Band minimum with Rashba spin–orbit coupling, in a rectangular lattice with plane group p2mg

A spin-½ particle in the infinite plane has H = p² + 0.3 p₁σy − 0.3 p₂σx + V, where p₁ and p₂ are the components of −i∇ along ∇x and across it (on the side of ∇y), and

V = 0.8 C₁ + C₂
C₁ = cos y
C₂ = sin x sin y

The coordinates are the phases bᵢ·r of the cell's reciprocal basis, so ∇² = ∂x² + 2∂y², with energies in units of ħ²b₁²/2m. Reciprocal vectors G = (h, j) have integer entries, and |G|² = h² + 2j². Bound its least energy E₁ over all Bloch vectors.

Bounds are rounded outwards (lower ones down, upper ones up), and squared distances are rounded up. Percentages come from the printed numbers.

Term by term V ≥ −(0.8×1 + 1×1) = −1.8, and subdividing the cell proves V ≥ v = −1.29. First bound E₀, the least energy of p² + V, whose eigenfunction is positive and so fully symmetric.

function | t = p² | mean square
f₁ = 1 | 0 | 1
f₂ = cos y | 2 | 1/2
f₃ = sin x sin y | 3 | 1/4
f₄ = cos 2y | 8 | 1/2
f₅ = sin x sin 2y | 9 | 1/4

C₁f₁ = f₂
C₂f₁ = f₃
Vf₁ = 0.8 f₂ + f₃
C₁f₂ = (1/2) f₁ + (1/2) f₄
C₂f₂ = (1/2) f₅
Vf₂ = 0.4 f₁ + 0.4 f₄ + 0.5 f₅

Orthogonal to f₁ and f₂, p² + V ≥ t + v ≥ 3 − 1.29 = 1.71. So E = −0.27 is a lower bound if the Schur complement of p² + V − E on f₁ and f₂ is nonnegative. Each other function lowers that by at most the product of its couplings over t + v − E, which leaves [[a, b], [b, c]], with
a = 0.27 − 0.25/1.98 ≥ 0.1437
c = 1.135 − 0.08/6.98 − 0.0625/7.98 ≥ 1.1157
b = 0.4
As a > 0 and ac ≥ b², E₀ ≥ −0.27. From above, f₁ + u f₂ has energy (0.8 u + u²)/(1 + 0.5 u²), and u = −0.37 gives E₀ ≤ −0.148. More functions give −0.22503 ≤ E₀ ≤ −0.22502.

Without V the least energy is min [p² − 0.3 |p|] = −0.0225, so E₁ ≥ −1.3125. Multiplying the minimizing spinor plane wave by that eigenfunction gives E₁ ≤ E₀ − 0.0225 ≤ −0.2475. Completing squares, H = (p₁ + 0.15σy)² + (p₂ − 0.15σx)² − 0.045 + V. A gauge field, even a matrix one, can't bring the kinetic energy below that of the spinor's modulus, so this diamagnetic inequality gives E₁ ≥ E₀ − 0.045 ≥ −0.2701. Or give a share s of p² to the spin terms and the rest to V, and add the two parts' least energies. These rows include the best of s = 0.1, 0.2, …, 0.9:

s | spin part ≥ | lattice part ≥ | E₁ ≥
0.1 | −0.2250 | −0.2462 | −0.4712
0.3 | −0.0750 | −0.3014 | −0.3764
0.5 | −0.0450 | −0.3839 | −0.4289

V's symmetries, with the spin turned to match, and time reversal leave 1/4 of the zone, a quadrilateral with corners Γ = (0, 0), X = (1/2, 0), Y = (0, 1/2) and S = (1/2, 1/2). Keep 130 spinor waves, and use H ≥ p² − 0.3 |p| − 1.29 on the rest, with |p| ≥ |G| − max |k|, in a Schur complement at energy 0.8, to get a lower matrix. Cut the domain into cells, and let μ be the lower matrix's least eigenvalue at k, which is at most the lowest band there. For any point c, μ − |k − c|² is concave in k, so its least value at the corners bounds the whole cell. With rounded entries, eight triangles give E₁ ≥ −0.2606:

corners | μ there | c | squared distance to c | least difference
Γ, (0, 1/4), (1/8, 1/8) | −0.2326, −0.2198, −0.2478 | (0.02, 0.11) | 0.0246, 0.0396, 0.0115 | −0.2594
Γ, (1/4, 0), (1/8, 1/8) | −0.2326, −0.2443, −0.2478 | (0.15, 0.05) | 0.0275, 0.0150, 0.0119 | −0.2601
(0, 1/4), Y, (1/4, 1/4) | −0.2198, −0.0797, −0.1922 | (0.07, 0.25) | 0.0049, 0.1299, 0.0324 | −0.2247
(1/8, 1/8), (0, 1/4), (1/4, 1/4) | −0.2478, −0.2198, −0.1922 | (0.1, 0.15) | 0.0019, 0.0300, 0.0425 | −0.2498
(1/8, 1/8), (1/4, 0), (1/4, 1/4) | −0.2478, −0.2443, −0.1922 | (0.19, 0.07) | 0.0103, 0.0134, 0.0684 | −0.2606
(1/4, 0), X, (1/4, 1/4) | −0.2443, −0.1356, −0.1922 | (0.25, 0.07) | 0.0098, 0.0723, 0.0648 | −0.2570
(1/4, 1/4), Y, S | −0.1922, −0.0797, 0.0253 | (0.2, 0.3) | 0.0075, 0.1200, 0.1700 | −0.1997
(1/4, 1/4), X, S | −0.1922, −0.1356, 0.0253 | (0.35, 0.17) | 0.0228, 0.0803, 0.2403 | −0.2159

Ritz's value at about (0.149, 0), found by the bisection below, gives E₁ ≤ −0.254068. The slack is the distance to the best upper bound, as a share of E₀ − E₁ ≈ 0.0290. Now bisect the worst cell repeatedly, each half keeping its parent's bound if that is better. Here the corner values and distances aren't rounded.

method | E₁ ≥ | slack | time
diamagnetic | −0.2701 | 55% | –
sharing, s = 0.3 | −0.3764 | 422% | –
two triangles | −0.3138 | 206% | 20 ms
eight triangles | −0.2596 | 19% | 0.1 s
30 triangles | −0.25435 | 0.97% | 0.5 s
120 triangles | −0.254069 | 0.0034% | 2.1 s

So −0.254069 ≤ E₁ ≤ −0.254068. At Γ the band is at least −0.2326, so the minimum isn't there. The spin terms gain between 1.29 and 1.30 times what they do without V. At other couplings:

spin–orbit terms times | E₀ − E₁ | without V | a near-best k
0.5 | [0.0072, 0.0073] | 0.0056 | (0.08, 0)
1 | [0.0290, 0.0291] | 0.0225 | (0.15, 0)
1.5 | [0.0652, 0.0653] | 0.0506 | (0.22, 0)